Temple and Schur bounds for Fe₃ as a sulfide-bridged triangle

Site 1 is Fe³⁺ (s = 5/2); sites 2, 3 are Fe²⁺ (s = 2). H = Σ J Sᵢ·Sⱼ over 3 bonds (model values, cm⁻¹):
J = 280 on 1–2
J = 200 on 1–3
J = 45 on 2–3
Bound E(S), the lowest energy of total spin S, and find the ground state's spin.

Bounds are rounded outwards (lower ones down, upper ones up), and the squared elements w and the terms of Schur's sum are rounded up. Errors and differences come from the printed numbers.

With S(…) summing spins, H is H₀ = 45 S₂·S₃ + 200 S₁·S(2,3) plus V = 80 S₁·S₂. If S(2,3) has spin a, H₀ has Kambe's levels ε = −77.5 a(a+1) + 100 S(S+1) − 1145. Also 80 S₁·S₂ ≥ −80×2×(5/2 + 1) = −560.

By Weyl, a sector's nth level is at least its nth ε − 560; ρ is this bound for n = 2. Its first Kambe state has ⟨H⟩ = η ≥ E, where each bond of V adds J × projection factors × the dot product of the groups it joins. V's squared elements w to other states follow from 6j symbols, and only nonzero ones are listed. Temple gives E ≥ η − Σw/(ρ − η) if η < ρ. The Schur complement gives E ≥ L if L < ρ and Σ w/(ε − 560 − L) ≤ η − L.

S = 3/2, 4 multiplets: a = 4 at ε = −2320, 3 at −1700, 2 at −1235, 1 at −925.
  η = −2320 + 80×(1/2)×(−25/2) = −2820, and ρ = −2260.
  To a = 3 at −1700: w = 80²×135/112 < 7715
  Temple: E ≥ −2820 − 7715/560 ≥ −2833.78.
  Schur: L = −2833.46 works, as 7715/573.46 ≤ 13.454 ≤ 13.46.

S = 1/2, 2 multiplets: a = 3 at ε = −2000, 2 at −1535.
  η = −2000 + 80×(1/2)×(−10) = −2400, and ρ = −2095.
  To a = 2 at −1535: w = 80²×1 = 6400
  Temple: E ≥ −2400 − 6400/305 ≥ −2420.99.
  Schur: L = −2419.71 works, as 6400/324.71 ≤ 19.71 ≤ 19.71.

Diagonalization certifies −2829.9835 ≤ E(3/2) ≤ −2829.9834. Errors from that upper end, relative to η − E ≈ −2820 + 2829.9834 = 9.9834, with Schur and Ritz keeping the lowest Kambe states exactly:
  Weyl: ≥ −2880 (501%)
  Temple: ≥ −2833.78 (38%)
  1 state: ≥ −2833.46 (35%), ≤ −2820 (100%)
  2 states: ≥ −2830.052 (0.69%), ≤ −2829.76 (2.2%)
  3 states: ≥ −2829.9845 (0.011%), ≤ −2829.9802 (0.032%)
Second-order perturbation theory, −2820 − 7715/620 ≈ −2832.44, is too low by 25% of η − E.

For other spins Weyl gives E(5/2) ≥ −2380 from a = 4, E(7/2) ≥ −1680 from a = 4, E(9/2) ≥ −780 from a = 4, and no less for the rest. So S = 3/2 is lowest, by between −2419.71 + 2829.9834 = 410.2734 and −2400 + 2829.9835 = 429.9835 cm⁻¹.